Temple and Schur bounds for V₄ as a three-armed star

All 4 sites are V⁴⁺ (s = 1/2). H = Σ J Sᵢ·Sⱼ over 3 bonds (model values, cm⁻¹):
J = 50 on 1–2
J = 44 on 1–4
J = 40 on 1–3
Bound E(S), the lowest energy of total spin S, and find the ground state's spin.

Bounds are rounded outwards (lower ones down, upper ones up), and the squared elements w and the terms of Schur's sum are rounded up. Errors and differences come from the printed numbers.

With S(…) summing spins, H is H₀ = 44 S₁·S(2,3,4) plus V = 6 S₁·S₂ − 4 S₁·S₃. If S(2,4) and S(2,3,4) have spins a and b, H₀ has Kambe's levels ε = −22 b(b+1) + 22 S(S+1) − 16.5. Piece by piece,
  6 S₁·S₂ ≥ −6×(1/2)×(1/2 + 1) = −4.5
  −4 S₁·S₃ ≥ −4×(1/2)×(1/2) = −1
So V ≥ −4.5 − 1 = −5.5.

By Weyl, a sector's nth level is at least its nth ε − 5.5; ρ is this bound for n = 2. Its first Kambe state has ⟨H⟩ = η ≥ E, where each bond of V adds J × projection factors × the dot product of the groups it joins. V's squared elements w to other states follow from 6j symbols, and only nonzero ones are listed. Temple gives E ≥ η − Σw/(ρ − η) if η < ρ. The Schur complement gives E ≥ L if L < ρ and Σ w/(ε − 5.5 − L) ≤ η − L.

S = 1, 3 multiplets: (a, b) = (1, 3/2) at ε = −55, (0, 1/2) at 11, (1, 1/2) at 11.
  η = −55 + 6×(1/3)×(−5/4) − 4×(1/3)×(−5/4) = −335/6, between −55.83334 and −55.83333, and ρ = 5.5.
  To (0, 1/2) at 11: w = 6²×1/6 = 6
  To (1, 1/2) at 11: w = (6 + 2×4)²×1/18 < 10.889
  Temple: E ≥ −55.83334 − 16.889/61.33333 ≥ −56.109.
  Schur: L = −56.108 works, as 6/61.608 + 10.889/61.608 ≤ 0.09739 + 0.17675 = 0.27414 ≤ 0.27466.

S = 0, 2 multiplets: (a, b) = (0, 1/2) at ε = −33, (1, 1/2) at −33.
  η = −33 + 0 − 4×(−3/4) = −30. The lowest ε is degenerate, so Weyl's E ≥ −38.5 stands.

Diagonalization certifies −56.0865 ≤ E(1) ≤ −56.0864. Errors from that upper end, relative to η − E ≈ −55.83333 + 56.0864 = 0.25307, with Schur and Ritz keeping the lowest Kambe states exactly:
  Weyl: ≥ −60.5 (1744%)
  Temple: ≥ −56.109 (8.9%)
  1 state: ≥ −56.108 (8.5%), ≤ −55.83333 (100%)
With the true second level, about 9.880, in place of ρ, Temple's formula would give −55.83333 − 16.889/65.71333 ≈ −56.0903, an error of 1.5%.

For other spins Weyl gives E(2) ≥ 27.5 from (1, 3/2). So S = 1 is lowest, by between −38.5 + 56.0864 = 17.5864 and −30 + 56.0865 = 26.0865 cm⁻¹.